Certified bond orders and spin densities of the anion of o-divinylbenzene in the Hubbard model

The neutral parent is C₁₀H₁₀, with the SMILES C=Cc1ccccc1C=C. Its 10 carbons, numbered in that order, have one π orbital each, and the 10 bonds are 1–2–…–10 and 3–8. The Hamiltonian is H = −Σ tᵢⱼhᵢⱼ + U Σ nᵢ↑nᵢ↓, where hᵢⱼ = Σσ (c†ᵢσ cⱼσ + h.c.) hops along a bond. The hopping tᵢⱼ is 1.1 on 1–2 and 9–10, 0.9 on 2–3 and 8–9, and 1 on the other bonds, with U = 2.

Consider the lowest state of this finite lattice model with 11 π electrons and total spin S = Sᶻ = 1/2, or the equal mixture if there are several. We bound its expectation values of 12 local operators X, such as h₁₂, Sᶻ₁, n₄↑n₄↓ and S₁·S₂. A bond's order is ⟨hᵢⱼ⟩/2.

Bounds are rounded outwards (lower ones down, upper ones up, after a tiny safety margin that can shift even round values). Ratios and percentages come from the printed numbers.

The Hückel levels are ±2.210, ±1.420, ±1.417, ±0.849 and ±0.641, so 11 free electrons leave an open shell, with one in the orbital at 0.641. Atom by atom, the frontier orbital is (0.45, −0.26, −0.36, 0.11, 0.29, −0.29, −0.11, 0.36, 0.26, −0.45) at 0.641. A Lanczos vector of spin 1/2 over 52,920 determinants shows that the lowest doublet has ⟨H⟩ ≤ −7.1016, against −6.4760 for the best determinant found, a correlation energy of 0.6256. So that doublet's ⟨X⟩ lies between the least and greatest values over all moments that obey its ceiling on ⟨H⟩, make ⟨A†B⟩ a positive semidefinite matrix, and have ⟨A†Z⟩ = 0 for Z = Σnᵢ − 11 and the total Sᶻ − 1/2 and S⁺. They are also invariant under the symmetry (1↔10, 2↔9, 3↔8, 4↔7, 5↔6). A and B run over 1, cᵢσ, nᵢ, nᵢ↑nᵢ↓, cᵢ↑cᵢ↓ and the spins Sᵢ and the families below, together with adjoints, spin-rotated images and i ↔ j.

level | added | moments | ⟨H⟩ ≥ | room under the ceiling | room/correlation energy | seconds for all X
1 | nᵢ↓cᵢ↑ on the 10 atoms | 465 | −7.6256 | 0.5240 | 84% | 7.9
2 | Sᶻᵢcⱼ↑ + S⁻ᵢcⱼ↓ on the 10 bonds | 979 | −7.3174 | 0.2158 | 34% | 36
3 | c†ᵢσ cⱼσ′ and cᵢσ cⱼσ′ on the 10 bonds | 1695 | −7.3045 | 0.2029 | 32% | 160
4 | stationarity conditions, ⟨[H, A†B]⟩ = 0, true of any eigenstate, for A and B of the form cᵢ↑ or nᵢ↓cᵢ↑ | 1803 | −7.2956 | 0.1940 | 31% | 220

Each end of each interval on ⟨X⟩ has its own verified certificate.

X | free electrons | level 1 | level 2 | level 3 | level 4 | symmetry-averaged trial state
h₁₂ | 1.620 | [0.92, 1.92] | [1.13, 1.83] | [1.149, 1.815] | [1.277, 1.725] | 1.537
h₂₃ | 0.922 | [0.18, 1.43] | [0.49, 1.28] | [0.500, 1.262] | [0.623, 1.097] | 0.883
h₃₄ | 1.181 | [0.39, 1.63] | [0.66, 1.46] | [0.689, 1.452] | [0.814, 1.315] | 1.117
h₃₈ | 0.901 | [0.03, 1.67] | [0.31, 1.42] | [0.340, 1.397] | [0.520, 1.257] | 0.848
h₄₅ | 1.407 | [0.48, 1.76] | [0.77, 1.63] | [0.792, 1.622] | [0.897, 1.503] | 1.342
h₁₂ − h₃₈ | 0.719 | [−0.30, 1.61] | [0.02, 1.31] | [0.040, 1.274] | [0.249, 1.063] | 0.689
Sᶻ₁ | 0.101 | [−0.23, 0.34] | [−0.14, 0.31] | [−0.108, 0.280] | [−0.025, 0.203] | 0.127
Sᶻ₄ | 0.006 | [−0.22, 0.32] | [−0.16, 0.25] | [−0.141, 0.234] | [−0.088, 0.197] | −0.017
n₃↑n₃↓ | 0.316 | [0.03, 0.47] | [0.11, 0.40] | [0.120, 0.395] | [0.174, 0.335] | 0.269
n₄↑n₄↓ | 0.256 | [0.02, 0.48] | [0.08, 0.38] | [0.089, 0.371] | [0.144, 0.319] | 0.206
S₁·S₂ | −0.241 | [−0.65, 0.65] | [−0.53, −0.19] | [−0.517, −0.194] | [−0.464, −0.251] | −0.357
S₃·S₈ | −0.070 | [−0.66, 0.66] | [−0.39, 0.09] | [−0.365, 0.081] | [−0.324, 0.065] | −0.079

Level 2 proves that bond 1–2 has a higher order than 3–8. Level 4 proves that the interaction lowers ⟨S₁·S₂⟩. No level proves that the interaction lowers ⟨n₄↑n₄↓⟩ or that the spin density on atom 4 is negative, as in the trial state. Subtracting level 4's intervals of h₁₂ and h₃₈ would give [0.020, 1.205], 1.46 times as wide as bounding the difference itself. Stationarity narrows the intervals by 13% for S₃·S₈ up to 41% for n₃↑n₃↓.

A worse trial state raises the ceiling. At level 3 the interval for h₃₈ then grows like this:

ceiling raised by | room | interval | width/√room
0 | 0.2029 | [0.340, 1.397] | 2.3
0.2 | 0.4029 | [0.109, 1.576] | 2.3
0.6 | 0.8029 | [−0.230, 1.780] | 2.2
3 | 3.2029 | [−1.441, 2.001] | 1.9

From the first row to the third, the width goes as the room to the power 0.47, near the ½ expected if the least energy at fixed ⟨X⟩ is quadratic in ⟨X⟩.